Testing the pair occupations of four fermion modes

Let pᵢ = ⟨nᵢ⟩ and pᵢⱼ = ⟨nᵢnⱼ⟩, in percent. Does any state, with any mixture of particle numbers, have these values?
  (a) p₁ = 65, p₂ = 40, p₃ = 60, p₄ = 55, p₁₂ = 35, p₁₃ = 35, p₁₄ = 25, p₂₃ = 35, p₂₄ = 30, p₃₄ = 25
  (b) p₁ = 36, p₂ = 38, p₃ = 42, p₄ = 42, p₁₂ = 8, p₁₃ = 8, p₁₄ = 8, p₂₃ = 6, p₂₄ = 12, p₃₄ = 14
  (c) p₁ = 40, p₂ = 50, p₃ = 40, p₄ = 45, p₁₂ = 25, p₁₃ = 10, p₁₄ = 0, p₂₃ = 10, p₂₄ = 10, p₃₄ = 15
  (d) p₁ = 68, p₂ = 54, p₃ = 62, p₄ = 62, p₁₂ = 46, p₁₃ = 32, p₁₄ = 40, p₂₃ = 38, p₂₄ = 40, p₃₄ = 32

(a) A two-body density matrix must obey the N-representability conditions D, G and Q. Their diagonal parts say that a pair's four outcomes have nonnegative probabilities, pᵢⱼ, pᵢ − pᵢⱼ, pⱼ − pᵢⱼ and 100 − pᵢ − pⱼ + pᵢⱼ:
modes | both | first only | second only | neither
1 2 | 35 | 30 | 5 | 30
1 3 | 35 | 30 | 25 | 10
1 4 | 25 | 40 | 30 | 5
2 3 | 35 | 5 | 25 | 35
2 4 | 30 | 10 | 25 | 35
3 4 | 25 | 35 | 30 | 10
For three modes, the unknown ⟨nᵢnⱼnₖ⟩ cancels between opposite outcomes. All three agree with probability 100 − pᵢ − pⱼ − pₖ + pᵢⱼ + pᵢₖ + pⱼₖ (the T1 condition), and i alone differs with pᵢ − pᵢⱼ − pᵢₖ + pⱼₖ (T2):
modes | agree | each alone differs
1 2 3 | 40 | 30, 5, 25
1 2 4 | 30 | 35, 0, 35
1 3 4 | 5 | 30, 25, 40
2 3 4 | 35 | 0, 30, 35

All pass. But X = n₁ − n₂ + n₃ + n₄ − 1 is a whole number, so X(X − 1)/2 ≥ 0. As n² = n, its mean in percent would be
  100 − p₁ + 2p₂ − p₃ − p₄ − p₁₂ + p₁₃ + p₁₄ − p₂₃ − p₂₄ + p₃₄ = 100 − 65 + 80 − 60 − 55 − 35 + 35 + 25 − 35 − 30 + 25 = −15,
so no state has these values.

(b) For pairs:
modes | both | first only | second only | neither
1 2 | 8 | 28 | 30 | 34
1 3 | 8 | 28 | 34 | 30
1 4 | 8 | 28 | 34 | 30
2 3 | 6 | 32 | 36 | 26
2 4 | 12 | 26 | 30 | 32
3 4 | 14 | 28 | 28 | 30
For triples:
modes | agree | each alone differs
1 2 3 | 6 | 26, 32, 36
1 2 4 | 12 | 32, 26, 30
1 3 4 | 10 | 34, 28, 28
2 3 4 | 10 | 34, 34, 22

All pass. But X = n₁ + n₂ + n₃ + n₄ − 1 is a whole number, so X(X − 1)/2 ≥ 0. Its mean in percent would be
  100 − p₁ − p₂ − p₃ − p₄ + p₁₂ + p₁₃ + p₁₄ + p₂₃ + p₂₄ + p₃₄ = 100 − 36 − 38 − 42 − 42 + 8 + 8 + 8 + 6 + 12 + 14 = −2,
so no state has these values.

(c) For pairs:
modes | both | first only | second only | neither
1 2 | 25 | 15 | 25 | 35
1 3 | 10 | 30 | 30 | 30
1 4 | 0 | 40 | 45 | 15
2 3 | 10 | 40 | 30 | 20
2 4 | 10 | 40 | 35 | 15
3 4 | 15 | 25 | 30 | 30
For triples:
modes | agree | each alone differs
1 2 3 | 15 | 15, 25, 45
1 2 4 | 0 | 25, 15, 60
1 3 4 | 0 | 45, 15, 40
2 3 4 | 0 | 45, 25, 30

All pass. But X = n₁ + n₂ + n₃ + n₄ − 1 is a whole number, so X(X − 1)/2 ≥ 0. Its mean in percent would be
  100 − p₁ − p₂ − p₃ − p₄ + p₁₂ + p₁₃ + p₁₄ + p₂₃ + p₂₄ + p₃₄ = 100 − 40 − 50 − 40 − 45 + 25 + 10 + 10 + 10 + 15 = −5,
so no state has these values.

(d) For pairs:
modes | both | first only | second only | neither
1 2 | 46 | 22 | 8 | 24
1 3 | 32 | 36 | 30 | 2
1 4 | 40 | 28 | 22 | 10
2 3 | 38 | 16 | 24 | 22
2 4 | 40 | 14 | 22 | 24
3 4 | 32 | 30 | 30 | 8
For triples:
modes | agree | each alone differs
1 2 3 | 32 | 28, 2, 38
1 2 4 | 42 | 22, 8, 28
1 3 4 | 12 | 28, 38, 22
2 3 4 | 32 | 8, 32, 28

All pass. But X = n₁ − n₂ + n₃ + n₄ − 1 is a whole number, so X(X − 1)/2 ≥ 0. Its mean in percent would be
  100 − p₁ + 2p₂ − p₃ − p₄ − p₁₂ + p₁₃ + p₁₄ − p₂₃ − p₂₄ + p₃₄ = 100 − 68 + 108 − 62 − 62 − 46 + 32 + 40 − 38 − 40 + 32 = −4,
so no state has these values.